14 s and d bosons between the U(5), O(6) and SU(3) limits: the lowest L = 6 level

In the interacting boson model of a nucleus, 14 bosons occupy one s and five d states. With n_d the number of d bosons, d̃_m = (−1)^m d_(−m) and T_k = [d† × d̃] coupled to rank k,
H = 11 n_d − Q·Q, Q = d†s + s†d̃ − 0.8 (√7/2) T₂,
in units of the quadrupole strength. Bound E, the lowest energy with angular momentum L = 6.

After allowing for any numerical error, bounds are rounded outwards (lower ones down, upper ones up), and gaps come from the printed numbers. In the pair matrices, diagonal elements are rounded down, and the others away from zero.

Q = 0.2 Q′ + 0.8 Q″ mixes generators of O(6) and SU(3), so Q·Q = 0.2 Q′·Q′ + 0.8 Q″·Q″ − 0.28 T₂·T₂. In the labels σ of O(6) and τ of O(5), Q′·Q′ = σ(σ + 4) − τ(τ + 3), while Q″·Q″ = C/2 − 3L(L + 1)/8 with the SU(3) Casimir C = λ² + μ² + λμ + 3λ + 3μ, and T₂·T₂ = [4n_d(n_d + 5) − 4τ(τ + 3) + L(L + 1)]/14. So at L = 6, H = f − 0.2 σ(σ + 4) − 0.4 C, with f = 11.4 n_d + 0.08 n_d² + 0.12 τ(τ + 3) + 13.44, and E is at least the sum of the parts' minima. This L allows τ = 3, 4, 5, 6, 7, … with n_d = τ, τ + 2, …, and f is least at n_d = 3, τ = 3. With σ ≤ 14 and C ≤ 28·31 (at λ = 28, μ = 0), E ≥ 50.52 − 50.4 − 347.2 ≥ −347.08. The first two parts both conserve τ, and together are tridiagonal in n_d, since σ(σ + 4) = 14·18 − P†P with P = d̃·d̃ − s². At τ = 3 the diagonal is (22.12, 43, 67.72, 96.28, 128.68, 164.92) and the off-diagonal −0.2·(√2420, √3744, √3780, √2720, √1140), with no eigenvalue below 17.74. Next, τ = 4 has none below 27.39, τ = 5 none below 37.91 and τ = 6 none below 49.26, nor do the remaining τ. So E ≥ 17.74 − 347.2 ≥ −329.46.

H is also a sum over 91 pairs, once one-body terms are shared among 13 partners. On the pair states (s², d²) of spin 0, (sd, d²) of spin 2 and d² of spin 4, the pair Hamiltonian, rounded so that its lowest eigenvalues can only fall, is [−0.7693, −4.4722; −4.4722, −0.8739], [−1.7016, 2.9934; 2.9934, 1.8461] and 0.7261, with lowest eigenvalues ≥ −5.2942, −3.4073 and 0.7261. So E ≥ 91·(−5.2942) ≥ −481.78. Fixing ⟨L·L⟩ = 42 gives −289.21. That optimum is no state, since its unrounded moments give ⟨|d†s − s†d̃|²⟩ ≈ −212 and ⟨T₃·T₃⟩ ≈ −33.

Squares of one-body operators can't be negative, so they can be subtracted from H first, as can any multiple of L·L − 42, which vanishes in this sector. The best choice, rounded, is O₁†·O₁ + 0.4447 (L·L − 42), with O₁ = −0.199 d†s + 0.271 s†d̃ + 0.043 (√7/2) T₂. The pair matrices become [−0.5945, −4.231; −4.231, 4.239], [−1.8358, 2.9876; 2.9876, 4.2986] and −3.0504, with lowest eigenvalues ≥ −3.0504, −3.0504 and −3.0504. So E ≥ 91·(−3.0504) ≥ −277.59. Unrounded, the bound is −277.58. Reoptimized, it falls to −279.10 without the squares of rank 2, while any other one kind can be left out to these digits.

The lowest L = 6 states of the three symmetry limits, and diagonalization (433 states), give upper bounds. The relaxations' moments are uncertified.
source | bound on E | ⟨n_d⟩ | ⟨n_d²⟩ | ⟨Q·Q⟩
U(5) vibrator | ≤ −96.27 | 3.00 | 9.00 | 129.28
O(6) γ-soft rotor | ≤ −184.21 | 6.67 | 47.76 | 257.55
SU(3) rotor | ≤ −263.55 | 9.25 | 88.58 | 365.27
diagonalization | ≤ −275.57 | 7.79 | 63.92 | 361.21
with squares (30 ms) | ≥ −277.58 | 7.57 | 66.69 | 360.89
pairs and L·L (30 ms) | ≥ −289.21 | 6.50 | 91.01 | 360.72
So −277.58 ≤ E ≤ −275.57, with the lower bound from the unrounded squares, which aren't printed. Relative to the quadrupole energy 361.21, the gaps are 20% for the separate Casimirs, 15% for the tridiagonal bound, 3.8% for pairs with ⟨L·L⟩ fixed and 0.56% with squares. Those last two fix only the mean of L·L, and mixing 3/58 of the true L = 28 level into the L = 0 one meets that at the energy (3/58)·66.08 + (55/58)·(−294.93) ≈ −276.26, which no positivity condition could exclude.

Two lower bounds and the upper bound, for even L up to 8:
L | tridiagonal | with squares | E ≤
0 | −365.87 | −296.25 | −294.93
2 | −357.39 | −293.58 | −292.16
4 | −345.21 | −287.36 | −285.69
6 | −329.46 | −277.58 | −275.57
8 | −310.21 | −264.24 | −261.81
E(2) − E(0) lies between 1.35 and 4.09, and the ratio [E(4) − E(0)]/[E(2) − E(0)] between 2.17 and 6.85, which excludes a harmonic vibrator's 2.